Local energies for Rydberg atoms with blockade on a graph of nine sites and twelve bonds

The bonds ⟨ij⟩ are 1–2, 1–3, 2–4, 2–5, 3–6, 3–7, 4–6, 4–8, 5–7, 5–9, 6–9, 7–8. Each atom is 0 or 1 (excited, at energy δ), and bonded atoms are never both excited. Each allowed flip has amplitude −g. Enclose the lowest eigenvalue E₀ for
  (a) g = 2; δ = 1
  (b) g = 1; δ = −3

Bounds are rounded outwards (lower ones down, upper ones up). Percentages come from the rounded numbers as printed.

(a) No off-diagonal element is positive, so by Perron–Frobenius some ground state is nonnegative and has every symmetry. Up to the site permutations (1 8 9)(2 4 6 3 7 5) and (1 8)(2 7)(3 4), the amplitudes (with their weights) are ψ₁ on 000000000 (1), ψ₂ on 100000000 (3), ψ₃ on 010000000 (6), ψ₄ on 100100000 (12), ψ₅ on 100000010 (3), ψ₆ on 011000000 (3), ψ₇ on 010001000 (6), ψ₈ on 100110000 (6), ψ₉ on 100100100 (6), ψ₁₀ on 100100001 (6), ψ₁₁ on 100000011 (1), ψ₁₂ on 010001100 (2), ψ₁₃ on 100100101 (3). The weight w counts the configurations that share an amplitude. H is symmetric for the squared norm Σ wψ², and ⟨H⟩ = Σ wψ(Hψ)/Σ wψ². On the amplitudes, H acts as
  (Hψ)₁ = −6ψ₂ − 12ψ₃
  (Hψ)₂ = −2ψ₁ + ψ₂ − 8ψ₄ − 4ψ₅
  (Hψ)₃ = −2ψ₁ + ψ₃ − 4ψ₄ − 2ψ₆ − 4ψ₇
  (Hψ)₄ = −2ψ₂ − 2ψ₃ + 2ψ₄ − 2ψ₈ − 2ψ₉ − 2ψ₁₀
  (Hψ)₅ = −4ψ₂ + 2ψ₅ − 4ψ₁₀ − 2ψ₁₁
  (Hψ)₆ = −4ψ₃ + 2ψ₆ − 4ψ₉
  (Hψ)₇ = −4ψ₃ + 2ψ₇ − 2ψ₈ − 2ψ₁₂
  (Hψ)₈ = −4ψ₄ − 2ψ₇ + 3ψ₈
  (Hψ)₉ = −4ψ₄ − 2ψ₆ + 3ψ₉ − 2ψ₁₃
  (Hψ)₁₀ = −4ψ₄ − 2ψ₅ + 3ψ₁₀ − 2ψ₁₃
  (Hψ)₁₁ = −6ψ₅ + 3ψ₁₁
  (Hψ)₁₂ = −6ψ₇ + 3ψ₁₂
  (Hψ)₁₃ = −4ψ₉ − 4ψ₁₀ + 4ψ₁₃
The row sums are −18, −13, −11, −8, −8, −6, −6, −3, −5, −5, −3, −3, −4, so E₀ ≥ −18 (Gershgorin).

For any positive ψ, the lowest level is a weighted average of the entry-by-entry ratios Hψ/ψ, as the overlap of ψ with that nonnegative ground state shows. So the least ratio is a lower bound (Barta), while ⟨H⟩ is an upper bound. ψ = (6, 4, 3, 2, 3, 2, 2, 1, 2, 2, 2, 1, 2) gives Hψ = (−60, −36, −29, −20, −22, −16, −12, −9, −10, −12, −12, −9, −8), with ratios of about −10, −9, −9.67, −10, −7.33, −8, −6, −9, −5, −6, −6, −9, −4. The least gives E₀ ≥ −10, and ⟨H⟩ = (−360 − 432 − 522 − 480 − 198 − 96 − 144 − 54 − 120 − 144 − 24 − 18 − 48)/(36 + 48 + 54 + 48 + 27 + 12 + 24 + 6 + 24 + 24 + 4 + 2 + 12) = −880/107 ≤ −8.2242.

ψ = (18, 10, 8, 5, 6, 4, 4, 3, 3, 3, 3, 2, 2) gives Hψ = (−156, −90, −72, −44, −46, −36, −34, −19, −23, −27, −27, −18, −16), with ratios of about −8.67, −9, −9, −8.8, −7.67, −9, −8.5, −6.33, −7.67, −9, −9, −9, −8. The least gives E₀ ≥ −9, and ⟨H⟩ = (−2808 − 2700 − 3456 − 2640 − 828 − 432 − 816 − 342 − 414 − 486 − 81 − 72 − 96)/(324 + 300 + 384 + 300 + 108 + 48 + 96 + 54 + 54 + 54 + 9 + 8 + 12) ≤ −8.6641.

Hence −9 ≤ E₀ ≤ −8.6641, a gap of 3.9% of the trial energy's depth below the best unsymmetrized configuration (at 0). Numerically (uncertified) E₀ ≈ −8.6928, so the lower bound has 91% of the slack.

(b) Now
  (Hψ)₁ = −3ψ₂ − 6ψ₃
  (Hψ)₂ = −ψ₁ − 3ψ₂ − 4ψ₄ − 2ψ₅
  (Hψ)₃ = −ψ₁ − 3ψ₃ − 2ψ₄ − ψ₆ − 2ψ₇
  (Hψ)₄ = −ψ₂ − ψ₃ − 6ψ₄ − ψ₈ − ψ₉ − ψ₁₀
  (Hψ)₅ = −2ψ₂ − 6ψ₅ − 2ψ₁₀ − ψ₁₁
  (Hψ)₆ = −2ψ₃ − 6ψ₆ − 2ψ₉
  (Hψ)₇ = −2ψ₃ − 6ψ₇ − ψ₈ − ψ₁₂
  (Hψ)₈ = −2ψ₄ − ψ₇ − 9ψ₈
  (Hψ)₉ = −2ψ₄ − ψ₆ − 9ψ₉ − ψ₁₃
  (Hψ)₁₀ = −2ψ₄ − ψ₅ − 9ψ₁₀ − ψ₁₃
  (Hψ)₁₁ = −3ψ₅ − 9ψ₁₁
  (Hψ)₁₂ = −3ψ₇ − 9ψ₁₂
  (Hψ)₁₃ = −2ψ₉ − 2ψ₁₀ − 12ψ₁₃
The row sums are −9, −10, −9, −11, −11, −10, −10, −12, −13, −13, −12, −12, −16, so E₀ ≥ −16.

ψ = (1, 1, 1, 1, 1, 1, 1, 1, 2, 2, 1, 1, 6) gives Hψ = (−9, −10, −9, −13, −13, −12, −10, −12, −27, −27, −12, −12, −80), with ratios of about −9, −10, −9, −13, −13, −12, −10, −12, −13.5, −13.5, −12, −12, −13.33. The least gives E₀ ≥ −27/2 = −13.5, and ⟨H⟩ = (−9 − 30 − 54 − 156 − 39 − 36 − 60 − 72 − 324 − 324 − 12 − 24 − 1440)/(1 + 3 + 6 + 12 + 3 + 3 + 6 + 6 + 24 + 24 + 1 + 2 + 108) = −2580/199 ≤ −12.9648.

ψ = (3, 6, 3, 8, 9, 7, 2, 5, 22, 22, 7, 2, 69) gives Hψ = (−36, −71, −39, −106, −117, −92, −25, −63, −290, −292, −90, −24, −916), with ratios of about −12, −11.83, −13, −13.25, −13, −13.14, −12.5, −12.6, −13.18, −13.27, −12.86, −12, −13.28. The least gives E₀ ≥ −916/69 ≥ −13.2754, and ⟨H⟩ = (−108 − 1278 − 702 − 10176 − 3159 − 1932 − 300 − 1890 − 38280 − 38544 − 630 − 96 − 189612)/(9 + 108 + 54 + 768 + 243 + 147 + 24 + 150 + 2904 + 2904 + 49 + 8 + 14283) ≤ −13.2422.

Hence −13.2754 ≤ E₀ ≤ −13.2422, a gap of 2.7% of the trial energy's depth below the best unsymmetrized configuration (at −12). Numerically E₀ ≈ −13.2462, so the lower bound has 88% of the slack.